Classical Heisenberg spins on the centred square lattice, with J₁, J₂ and J₃′

The infinite centred square lattice consists of the integer points (x, y), of type A where x + y is even and B where it is odd, with metric R² = x² + y². Each site has a classical unit vector S in three dimensions, and H = Σ J Sᵢ·Sⱼ, counting each pair once, with couplings labelled by symmetry class.

class | R² | example | pairs per site
1 | 1 | (0,0) to (1,0), A–B | 2
2 | 2 | (0,0) to (1,1), A–A | 1
3′ | 4 | (−1,0) to (1,0), B–B | 1

Bound the ground-state energy per site, E₀, for (J₁, J₂, J₃′) = (10, 7, −10), (10, 7, 2), (−3, 2, 2) and (−3, −2, 3).

Decimal bounds are rounded outwards (lower ones down, upper ones up). Gaps come from the printed bounds.

The Luttinger–Tisza method relaxes |S| = 1 on every site to ⟨|S|²⟩ = 1 on average. The energy is then a quadratic form in Fourier modes, so E₀ ≥ min λ(k), where λ is the lowest eigenvalue of Λ = ½ Σ J e^(ik·r), summed over the separations r from one sublattice to another. Here k·r = ux + vy, and the sublattices are those of (0,0) and (1,0). The nonzero upper entries are
Λ₁₁ = 2J₂ cos u cos v
Λ₁₂ = J₁(cos u + cos v)
Λ₂₂ = J₃′(cos 2u + cos 2v)

Symmetric points of the zone, with some exact eigenvalues, are:
k₁ = (0°, 0°)
k₂ = (180°, 0°): −2J₂, 2J₃′
k₃ = (90°, 90°): −2J₃′, 0

For (10, 7, −10), in terms of each class's mean C = ⟨Sᵢ·Sⱼ⟩, the energy per site is E = 20C₁ + 7C₂ − 10C₃′ ≥ −37. A squared sum of the spins a, b, c, … of a cluster is never negative, and averaging it over the cluster's symmetry images constrains these means. Brackets give the classes of its pairs. Elaborate squares can do better than simple ones, but are listed only where they match the best bound from λ.
On the right triangle a (0,0), b (1,0), c (1,1) [ab, bc in class 1; ac in 2], ⟨|a + 2b + c|²⟩ = 6 + 8C₁ + 2C₂, so L₁ = 3 + 4C₁ + C₂ ≥ 0.
On the sites of L₁, L₂ = ⟨|a + b + c|²⟩ = 3 + 4C₁ + 2C₂ ≥ 0. So E + 25 = 3L₁ + 2L₂ + 10(1 − C₃′) ≥ 0.
In floating point, λ = −29.2488, −20, 0 at the symmetric points. The least found is −29.2488, at k₁. That is weaker than the bound so far. The eigenvector at (0°, 0°) would need |S|² = (0.35, 1.65) on the sublattices.
Lyons and Kaplan fix ⟨|S|²⟩ on each type of site, so a shift of Λ’s diagonal that sums to zero costs unit spins nothing. Adding −71/7 on A and 71/7 on B lifts the least λ to −169/7, at k₁ and k₂. A grid of N steps along each reciprocal period misses at most B(2π/N)²/8, where B sums bounds on Λ's second derivatives in those phases. With B = 50, the grid N = 8192 (refined only where needed, in interval arithmetic) has the least λ = −169/7, and so proves E₀ ≥ −24.1429.
Collinear spins at azimuth k·r + φ on the site at r (one φ for each sublattice), with k = (0°, 0°), φ = (0°, 180°), all at polar angle 90° (as whenever none is given), have C = (−1, 1, 1) and E = −23. Coplanar spins with k = (0°, 180°), φ = (180°, 180°) and polar angles (44.4°, 180°) have C = (−0.71447, 0.02094, 1) and E ≤ −24.1428. So −24.1429 ≤ E₀ ≤ −24.1428. Relative to the size of the upper bound, the gaps were 53% (bonds), 3.6% (squares) and 0.00041% (Lyons–Kaplan, all from the grid and rounding).

For (10, 7, 2), E = 20C₁ + 7C₂ + 2C₃′ ≥ −29.
On the straight row a (−1,0), b (0,0), c (1,0) [ab, bc in 1; ac in 3′], L₃ = ⟨|a + b + c|²⟩ = 3 + 4C₁ + 2C₃′ ≥ 0. So E + 15 = L₁ + 3L₂ + L₃ ≥ 0.
Here λ = −11.6155, −14, −4 at the symmetric points. The least found is −14, at k₂. With B = 24, the grids N = 8, 64, 8192 each have the least λ = −14, and so prove E₀ ≥ −15.9, −14.029, −14.0001. The eigenvector at (180°, 0°) would need |S|² = (2, 0) on the sublattices.
Adding 11/6 on A and −11/6 on B lifts the least λ to −12.1673, at k = (19.4°, 19.4°). With B = 24, the grid N = 8192 has the least λ = −12.16729, and so proves E₀ ≥ −12.1673, in 0.2 s.
Coplanar spins with k = (41.4°, 0°), φ = (0°, 180°) have C = (−0.8750555, 0.7501111, 0.5626666) and E ≤ −11.1249. Coplanar spins with k = (180°, 0°), φ = (0°, 0°) and polar angles (135.6°, 0°) have C = (−0.71447, 0.02094, 1) and E ≤ −12.1428. Noncoplanar spins, optimized in the 36-site cell with periods (2,2), (−8,10) (directions not listed), have C = (−0.6699, −0.0430, 0.7660) and E ≤ −12.1670. So −12.1673 ≤ E₀ ≤ −12.1670. The gaps were 138% (bonds), 23% (squares), 15% (Luttinger–Tisza) and 0.0025% (Lyons–Kaplan, at the level of rounding).

For (−3, 2, 2), E = −6C₁ + 2C₂ + 2C₃′ ≥ −10.
On the sites of L₃, L₄ = ⟨|a − b + c|²⟩ = 3 − 4C₁ + 2C₃′ ≥ 0.
On the sites of L₁, L₅ = ⟨|a − b + c|²⟩ = 3 − 4C₁ + 2C₂ ≥ 0. So E + 11/2 = L₄ + (1/2)L₅ + (1 + C₂) ≥ 0.
Here λ = −2, −4, −4 at the symmetric points. The least found is −4.0263, at k = (76.1°, 76.1°). With B = 11, the grids N = 8, 64, 8192 have the least λ = −4, −4.0263, −4.0263, and so prove E₀ ≥ −4.85, −4.040, −4.0264. The eigenvector there would need |S|² = (0.21, 1.79) on the sublattices.
Adding −1/100 on A and 1/100 on B lifts the least λ to −4.0184, at k = (75.9°, 75.9°). With B = 11, the grid N = 8192 has the least λ = −4.0184, and so proves E₀ ≥ −4.0185. The eigenvector there would need |S|² = (0.21, 1.79) on the sublattices.
Coplanar spins with k = (60°, 60°), φ = (0°, 0°) have C = (1/2, 1/4, −1/2) and E = −7/2. Noncoplanar spins, optimized in the 28-site cell with periods (2,2), (−6,8) (directions not listed), have C = (0.07076, −0.89388, −0.90097) and E ≤ −4.0142. So −4.0185 ≤ E₀ ≤ −4.0142. The gaps were 149% (bonds), 37% (squares), 0.30% (Luttinger–Tisza) and 0.11% (Lyons–Kaplan).

For (−3, −2, 3), E = −6C₁ − 2C₂ + 3C₃′ ≥ −11. Better, E + 13/2 = (3/2)L₄ + 2(1 − C₂) ≥ 0.
Here λ = −6.8102, 4, −6 at the symmetric points. The least found is −6.8102, at k₁. That is weaker than the bound so far. The eigenvector at (0°, 0°) would need |S|² = (1.64, 0.36) on the sublattices.
Adding 1/2 on A and −1/2 on B lifts the least λ to −13/2, at k₁ and k₃.
Coplanar spins with k = (41.4°, 41.4°), φ = (0°, 0°) have C = (0.75011107, 0.56266662, 0.12533323) and E ≤ −5.2499. Coplanar spins with k = (−90°, 90°), φ = (0°, 0°) and polar angles (180°, 120°) have C = (1/2, 1, −1/2) and E = −13/2. So E₀ = −13/2. The gaps were 69% (bonds) and 0 (squares).